Effective mass along ∇z from the ground state's density, in a tetragonal lattice with space group P4₂cm

In the infinite continuum, H = −∇² + (∇²√ρ)/√ρ has ground state √ρ, where

ρ = 1 + 0.25 C₁ + 0.6 C₂ + 0.3 C₃
C₁ = cos x + cos y
C₂ = sin x sin y cos z
C₃ = sin 2z

The coordinates are the phases of the reciprocal basis vectors, in which ∇² = ∂x² + ∂y² + 0.75∂z². For small k along ∇z the lowest band is φ|k|². Bound φ = m/m*, which is also a mean-field condensate's superfluid fraction at this density.

Bounds are rounded outwards (lower ones down, upper ones up). Percentages come from the printed numbers.

For periodic u, the state √ρ exp(iκ(z + u)) has energy κ²J, where J = ⟨ρ|∇(z + u)|²⟩ is a mean over the cell. The best u is exact to order κ², so φ = min J/0.75. Subdividing the cell proves 0.09 ≤ ρ ≤ 1.91, so φ ≥ 0.09. By Cauchy–Schwarz, any conserved current also gives a lower bound. A uniform one gives φ ≥ 1/⟨1/ρ⟩ ≥ 0.78, and straight streamlines (Leggett) the mean of each line's harmonic mean, φ ≥ 0.88. At fixed z, ρ averages to 1 + 0.3 sin 2z, so the best u(z) gives the harmonic mean of that, φ ≤ 0.954.

Any u has a residual r = ∇·ρ∇(z + u), and correcting it would lower J by exactly ⟨r (−∇·ρ∇)⁻¹ r⟩. Replacing ρ there by its extremes puts the minimum between J − R/0.09 and J − R/1.91, where R = ⟨r (−∇²)⁻¹ r⟩. These ten waves are needed, with −∇²f = tf:

wave | t | mean square
f₁ = sin x sin y sin z | 2.75 | 1/8
f₂ = cos 2z | 3 | 1/2
f₃ = sin x sin y cos z | 2.75 | 1/8
f₄ = sin 2z | 3 | 1/2
f₅ = cos x cos 2z + cos y cos 2z | 4 | 1/2
f₆ = sin 2x sin y sin z + sin x sin 2y sin z | 5.75 | 1/4
f₇ = cos 2x sin 2z + cos 2y sin 2z | 7 | 1/2
f₈ = sin x sin y cos 3z | 8.75 | 1/8
f₉ = cos 2x cos 2y sin 2z | 11 | 1/8
f₁₀ = sin 4z | 12 | 1/2

∇z·∇C₁ = 0, ∇z·∇C₂ = −0.75 f₁ and ∇z·∇C₃ = 1.5 f₂. So u = 0 has r = −0.45 f₁ + 0.45 f₂ and R = 0.45²×(1/8)/2.75 + 0.45²×(1/2)/3 ≈ 0.04295, giving 0.363 ≤ φ ≤ 0.971, which gains nothing from below. Next vary u in f₁ and f₂.

−∇·(C₁∇f₁) = (15/8) f₆
−∇·(C₂∇f₁) = (3/16) f₄ − (7/16) f₇ + (11/16) f₉
−∇·(C₃∇f₁) = (5/8) f₃ − (17/8) f₈
−∇·(C₁∇f₂) = 3 f₅
−∇·(C₂∇f₂) = (3/4) f₃ + (9/4) f₈
−∇·(C₃∇f₂) = 3 f₁₀

With coefficients c₁ and c₂, J = 0.75 + 0.1125 c₁ − 0.45 c₂ + 0.34375 c₁² + 1.5 c₂². Near its minimum, u = −0.16 f₁ + 0.15 f₂ has J ≈ 0.7071 and
r = −0.01 f₁ − 0.0375 f₃ + 0.018 f₄ − 0.1125 f₅ + 0.075 f₆ − 0.042 f₇ − 0.3045 f₈ + 0.066 f₉ − 0.135 f₁₀.
Then R ≈ 0.00421 (its largest parts being 38% from f₅, 31% from f₈ and 18% from f₁₀), so 0.880 ≤ φ ≤ 0.940. The best u has the symmetry of ∇z·∇ρ, and all such waves up to a cutoff give:

symmetrized waves in u | J/0.75 ≤ | φ ≥ | φ ≤ | width/(1 − φ) | time
6 with t ≤ 3 | 0.943 | 0.880 | 0.940 | 92% | 0.8 ms
16 with t ≤ 7 | 0.940 | 0.902 | 0.938 | 55% | 0.6 ms
40 with t ≤ 13 | 0.9356 | 0.9303 | 0.9353 | 7.7% | 1 ms
92 with t ≤ 25 | 0.9350 | 0.9335 | 0.9350 | 2.3% | 2 ms
208 with t ≤ 44 | 0.93479 | 0.93457 | 0.93478 | 0.32% | 4 ms
469 with t ≤ 77 | 0.934746 | 0.934722 | 0.934745 | 0.035% | 15 ms
618 with t ≤ 94 | 0.9347429 | 0.9347336 | 0.9347424 | 0.013% | 22 ms

So 1.069813 ≤ m*/m ≤ 1.069824. Second order in ρ − 1 gives 1 − 0.04295/0.75, which is provably too high, by about 12% of 1 − φ. Along ∇x, φ lies in [0.9476, 0.9477], so that direction is lighter.

Changing the modulation gives:

ρ | second order | certified φ
1 + 0.125 C₁ + 0.3 C₂ + 0.15 C₃ | 0.9857 | [0.9853, 0.9854]
1 + 0.6 C₂ + 0.3 C₃ | 0.9427 | [0.9388, 0.9389]
1 + 0.25 C₁ + 0.3 C₃ | 0.9550 | [0.9510, 0.9511]
1 + 0.25 C₁ + 0.6 C₂ | 0.9877 | [0.9869, 0.9870]